Charge transfer with four strictly correlated electrons on 9 sites of a square lattice

A finite lattice model has four electrons, at most one per site. The sites are A (0,0), B (0,1), C (1,1), D (7,0), E (5,1), F (6,1), G (7,1), H (6,2), J (7,2):

  A             D
  B C       E F G
              H J

The Coulomb pair energy 100/r is rounded to w = 100, 71, 50, 45, 25, 20, 20, 17, 16, 16, 14, 14, 14 at squared distances r² = 1, 2, 4, 5, 16, 25, 26, 36, 37, 40, 49, 50, 53. For 0 ≤ x ≤ 0.9 the mean occupations are ρ = A 0.3, B 0.4, C 1 − x, D x, E 0.4, F 0.4, G 0.4, H 1 − x, J 0.1 + x. A plan is a mixture of configurations (lists of occupied sites) with these means, and V(x) is the least mean repulsion of any plan.

The pair energies are
    B   C  D  E   F   G   H   J
A 100  71 14 20  16  14  16  14
B     100 14 20  17  14  16  14
C         16 25  20  17  20  16
D            45  71 100  45  50
E               100  50  71  45
F                   100 100  71
G                        71 100
H                           100

Lower bounds. For a potential u on the sites, let c be the least of repulsion minus summed u over the 126 configurations. Averaging over a plan gives V(x) ≥ c + Σ u_i ρ_i(x), a line of slope u_D + u_J − u_C − u_H. Each u below is optimal at the stated x, and a configuration that attains c is in brackets.
1. At x = 0, u = (0, 30, 42, 0, 46, 67, 32, 90, 55) has c = 243 − 199 = 44 (ACFH) and Σuρ = 207.5 − 77x, so V ≥ 251.5 − 77x.
2. At x = 0.9, u = (0, 1, 8, 148, 99, 148, 203, 150, 182) has c = 236 − 478 = −242 (ADFJ) and Σuρ = 356.6 + 172x, so V ≥ 114.6 + 172x.
3. Lines 1 and 2 cross at x ≈ 0.55, where u = (0, 0, 8, 36, 41, 89, 91, 92, 93) has c = 208 − 190 = 18 (ACFJ) and Σuρ = 197.7 + 29x, so V ≥ 215.7 + 29x.
4. Lines 1 and 3 cross at x ≈ 0.34, where u = (0, 29, 40, 36, 44, 94, 67, 97, 69) has c = 208 − 203 = 5 (ACFJ) and Σuρ = 237.5 − 32x, so V ≥ 242.5 − 32x.
5. Lines 2 and 3 cross at x ≈ 0.71, where u = (0, 0, 8, 135, 117, 165, 190, 168, 169) has c = 188 − 421 = −233 (ADEJ) and Σuρ = 381.7 + 128x, so V ≥ 148.7 + 128x.
6. Lines 1 and 4 cross at x = 0.2, where u = (0, 30, 42, 29, 46, 96, 61, 106, 71) has c = 243 − 244 = −1 (ACFH) and Σuρ = 248.3 − 48x, so V ≥ 247.3 − 48x.
7. Lines 3 and 4 cross at x ≈ 0.44, where u = (0, 0, 8, 36, 41, 89, 67, 92, 69) has c = 208 − 166 = 42 (ACFJ) and Σuρ = 185.7 + 5x, so V ≥ 227.7 + 5x.
8. Lines 3 and 5 cross at x ≈ 0.68, where u = (0, 0, 8, 59, 41, 89, 114, 92, 93) has c = 209 − 214 = −5 (ACGH) and Σuρ = 206.9 + 52x, so V ≥ 201.9 + 52x.
9. Lines 2 and 5 cross at x ≈ 0.78, where u = (0, 0, 8, 147, 117, 165, 202, 168, 181) has c = 188 − 445 = −257 (ADEJ) and Σuρ = 387.7 + 152x, so V ≥ 130.7 + 152x.
10. Lines 1 and 6 cross at x ≈ 0.14, where u = (0, 30, 42, 16, 46, 83, 48, 106, 71) has c = 243 − 231 = 12 (ACFH) and Σuρ = 237.9 − 61x, so V ≥ 249.9 − 61x.
11. Lines 2 and 9 cross at x ≈ 0.81, where u = (0, 0, 8, 147, 99, 147, 202, 150, 181) has c = 188 − 427 = −239 (ADEJ) and Σuρ = 355.3 + 170x, so V ≥ 116.3 + 170x.

Upper bounds. At both ends, and wherever the highest line changes, a plan attains it:
x = 0: 0.3 ACFH + 0.2 BCGH + 0.2 CEGH + 0.1 BCEH + 0.1 BCFH + 0.1 CEHJ costs 0.3·243 + 0.2·238 + 0.2·254 + 0.1·252 + 0.1·273 + 0.1·277 = 251.5.
Lines 1 and 10, x = 1.6/16 = 0.1: 0.2 ACFH + 0.2 BCGH + 0.1 ACFJ + 0.1 BCFH + 0.1 BEGH + 0.1 CDEH + 0.1 CEGH + 0.1 CEHJ costs 0.2·243 + 0.2·238 + 0.1·208 + 0.1·273 + 0.1·242 + 0.1·222 + 0.1·254 + 0.1·277 = 243.8.
Lines 10 and 6, x = 2.6/13 = 0.2: 0.2 ACFJ + 0.2 BEGH + 0.1 ACFH + 0.1 BCFH + 0.1 BCGH + 0.1 CDEH + 0.1 CDHJ + 0.1 CEGH costs 0.2·208 + 0.2·242 + 0.1·243 + 0.1·273 + 0.1·238 + 0.1·222 + 0.1·247 + 0.1·254 = 237.7.
Lines 6 and 4, x = 4.8/16 = 0.3: 0.3 ACFJ + 0.3 BEGH + 0.1 BCGH + 0.1 CDEH + 0.1 CDFH + 0.1 CDHJ costs 0.3·208 + 0.3·242 + 0.1·238 + 0.1·222 + 0.1·272 + 0.1·247 = 232.9.
Lines 4 and 7, x = 14.8/37 = 0.4: 0.3 BEGH + 0.2 ACFJ + 0.2 CDFJ + 0.1 ACGH + 0.1 BDEH + 0.1 CDHJ costs 0.3·242 + 0.2·208 + 0.2·244 + 0.1·209 + 0.1·211 + 0.1·247 = 229.7.
Lines 7 and 3, x = 12/24 = 0.5: 0.3 BEGH + 0.2 CDFJ + 0.1 ACFJ + 0.1 ACGH + 0.1 ADFJ + 0.1 BDEJ + 0.1 CDHJ costs 0.3·242 + 0.2·244 + 0.1·208 + 0.1·209 + 0.1·236 + 0.1·188 + 0.1·247 = 230.2.
Lines 3 and 8, x = 13.8/23 = 0.6: 0.2 ADFJ + 0.2 BEGH + 0.2 CDFJ + 0.1 ACGH + 0.1 BDEJ + 0.1 BEGJ + 0.1 CDHJ costs 0.2·236 + 0.2·242 + 0.2·244 + 0.1·209 + 0.1·188 + 0.1·243 + 0.1·247 = 233.1.
Lines 8 and 5, x = 53.2/76 = 0.7: 0.2 ADFJ + 0.2 BEGJ + 0.2 CDFJ + 0.1 ADEJ + 0.1 BDGH + 0.1 BEGH + 0.1 CDHJ costs 0.2·236 + 0.2·243 + 0.2·244 + 0.1·188 + 0.1·260 + 0.1·242 + 0.1·247 = 238.3.
Lines 5 and 9, x = 18/24 = 0.75: 0.25 BEGJ + 0.2 ADFJ + 0.2 CDFJ + 0.15 BDGH + 0.1 ADEJ + 0.05 CDHJ + 0.05 DEHJ costs 0.25·243 + 0.2·236 + 0.2·244 + 0.15·260 + 0.1·188 + 0.05·247 + 0.05·356 = 244.7.
Lines 9 and 11, x = 14.4/18 = 0.8: 0.3 ADFJ + 0.2 BEGJ + 0.1 BDEJ + 0.1 BDGH + 0.1 CDFJ + 0.1 CDHJ + 0.1 DEGJ costs 0.3·236 + 0.2·243 + 0.1·188 + 0.1·260 + 0.1·244 + 0.1·247 + 0.1·390 = 252.3.
Lines 11 and 2, x = 1.7/2 = 0.85: 0.3 ADFJ + 0.15 BEGJ + 0.15 DEGJ + 0.1 BDEJ + 0.1 BDHJ + 0.1 CDFJ + 0.05 BDGH + 0.05 CDGJ costs 0.3·236 + 0.15·243 + 0.15·390 + 0.1·188 + 0.1·239 + 0.1·244 + 0.05·260 + 0.05·299 = 260.8.
x = 0.9: 0.3 ADFJ + 0.2 DEGJ + 0.1 BDEJ + 0.1 BDFJ + 0.1 BDHJ + 0.1 BEGJ + 0.1 CDGJ costs 0.3·236 + 0.2·390 + 0.1·188 + 0.1·237 + 0.1·239 + 0.1·243 + 0.1·299 = 269.4.
Mixing neighbouring plans attains it in between, so V is exact throughout. Its greatest sag below its end-to-end chord is 31.24, and relative to that the largest gap was 72% with 2 lines, 20% with 3, 9.6% with 4, 5.7% with 5 to 7, 2.3% with 8 or 9 and 0.29% with 10.

At a kink two potentials are optimal, so their difference stops a combination of counts n from fluctuating:
x | slope | in every optimal plan
0.1 | −77 → −61 | n(ABCE) = 2
0.2 | −61 → −48 | n(DFG) = 1
0.3 | −48 → −32 | 9n(D) + 8n(G) + 2n(A) + n(B) − 7n(H) = 2, and also n(AH) = 1
0.4 | −32 → 5 | 32n(C) + 29n(B) + 5n(FH) + 3n(E) = 37, and also n(BC) = 1
0.5 | 5 → 29 | n(GJ) = 1
0.6 | 29 → 52 | n(DG) = 1
0.7 | 52 → 128 | n(ABC) = 1
0.75 | 128 → 152 | n(DGJ) = 2
0.8 | 152 → 170 | n(EFH) = 1
0.85 | 170 → 172 | n(ACEH) = 1
For any bias b between 52 and 128, V(x) − bx is least at x = 0.7.